The head of the 2 ← 0 band of ²⁴Mg¹⁹F

For the ²Σ⁺ state of ²⁴Mg¹⁹F, with electron spin ignored, let ρ = r/(1.765 Å) > 0 be the scaled bond length and z = 1 − 1/ρ. At rotational quantum number J, in cm⁻¹,

H_J = 0.5105(−d²/dρ² + J(J + 1)/ρ²) + V, V = 243500z² − 245000z³ − 11000z⁴ − 261000z⁵ + 3200000z⁶.

The constant B = 0.5105 belongs to the reduced mass 10.601 u. V was fitted to CCSD(T)/def2-TZVPP energies from 1.54 to 2.18 Å (rms error 2 cm⁻¹ about its unrounded minimum) and made to keep a single well outside that range; the rounded numbers define H_J.

Its eigenvalues are E(v, J), v = 0, 1, …. The R branch has lines R(J) = E(2, J + 1) − E(0, J). Find a J at which they stop rising and turn back, and prove it. All claims are about this model, not about experiment.

Bounds, including derived ones, are rounded outwards (lower ones down, upper ones up). Widths come from the rounded bounds, not all of which are printed.

An uncertified grid solution has rotational constants B₀ = 0.508271 and B₂ = 0.499393. With m = J + 1 the lines are then near 1386.24 + 1.007664m − 0.008878m², highest at J ≈ 55.8. The centrifugal term −4Dm³, with D = 0.5105²/243500 = 1.07×10⁻⁶, moves this to 53.6, and the grid's own lines peak at J = 54. A proof needs opposite signs for

R(54) − R(53) = E(2, 55) − E(2, 54) − E(0, 54) + E(0, 53),
R(55) − R(54) = E(2, 56) − E(2, 55) − E(0, 55) + E(0, 54).

Upper bounds alone decide neither. Sharp lower bounds up to v = 2 need a rough one on v = 3. Sturm's theorem gives V ≥ 187700z² on z < 1. This Kratzer potential has the exact levels 187700·(1 − g/n²), with g = 187700/0.5105 = 367678.746 and n = v + ½ + √(g + (J + ½)²). Hence E(3, 53) ≥ 3573.3 (n = 612.220787), E(3, 54) ≥ 3626.6 (n = 612.309491), E(3, 55) ≥ 3680.9 (n = 612.399825) and E(3, 56) ≥ 3736.2 (n = 612.491787).

At J = 55, the 3 functions ρ^(679.6 + k) exp(−670ρ), k = 0, 1, 2, have Ritz values θ = 1907.110, 2590.744, 3266.666, rounded up. The residuals (H − θᵢ)φᵢ of the Ritz vectors have the Gram matrix

G ≈ [146.11, −81.721, 45.880; −81.721, 580.13, −306.79; 45.880, −306.79, 1401.3].

The distances to 3680.9 are d = 1773.8, 1090.2, 414.23. Lehmann's lower bounds are the eigenvalues of the matrix form of Temple's formula,

θᵢδᵢⱼ − Gᵢⱼ/√(dᵢdⱼ) ≈ [1907.027, 0.059, −0.054; 0.059, 2590.212, 0.457; −0.054, 0.457, 3263.282],

namely E(0, 55) ≥ 1907.026, E(1, 55) ≥ 2590.211 and E(2, 55) ≥ 3263.282.

The table's first two rows take their upper bounds from ρ^679.6 to ρ^681.6, times exp(−670ρ), and each later row adds one power at either end. Widths of enclosures are relative to 2B = 1.021, the spacing of lines near the band's origin. Bounds that are not printed are kept to 7 decimals. Lehmann's times leave out optimizing the Kratzer potential and the exponents.

lower bounds | width of E(0, 55) | width of E(2, 55) | R(54) − R(53) | R(55) − R(54) | time
Kratzer | 4150% | 18400% | [−231, 231] | [−231, 231] | 300 ms
Lehmann, 3 functions | 8.2% | 331% | [−3.5, 3.5] | [−3.6, 3.5] | 20 ms
Lehmann, 5 functions | 0.0079% | 307% | [−3.2, 3.2] | [−3.2, 3.2] | 30 ms
Lehmann, 7 functions | 0.00035% | 0.52% | [0.001, 0.012] | [−0.018, −0.007] | 30 ms
Lehmann, 9 functions | 9.8×10⁻⁶% | 0.0043% | [0.006284, 0.006361] | [−0.01266, −0.01255] | 40 ms
Lehmann, 11 functions | 9.8×10⁻⁶% | 0.00031% | [0.0063236, 0.0063302] | [−0.0126020, −0.0125955] | 40 ms

Both signs are first decided with 7 functions. The last row gives

J | E(0, J) | E(2, J + 1) | R(J)
53 | [1797.6224204, 1797.6224205] | [3211.7783084, 3211.7783116] | [1414.1558879, 1414.1558912]
54 | [1851.8424248, 1851.8424249] | [3266.0046397, 3266.0046429] | [1414.1622148, 1414.1622181]
55 | [1907.0408584, 1907.0408585] | [3321.1904746, 3321.1904777] | [1414.1496161, 1414.1496193]

So the R branch of ²⁴Mg¹⁹F turns back at J = 54, about 27.9 cm⁻¹ above the band's origin. The rigid estimate 55.8 is 2 lines too late, and the corrected one, 53.6, names the right line.

Gaps and ratios use the printed bounds unless stated. Intermediate decimals and uncertified values are each rounded from full precision, but the formula for the lines and both estimates of J use the printed constants.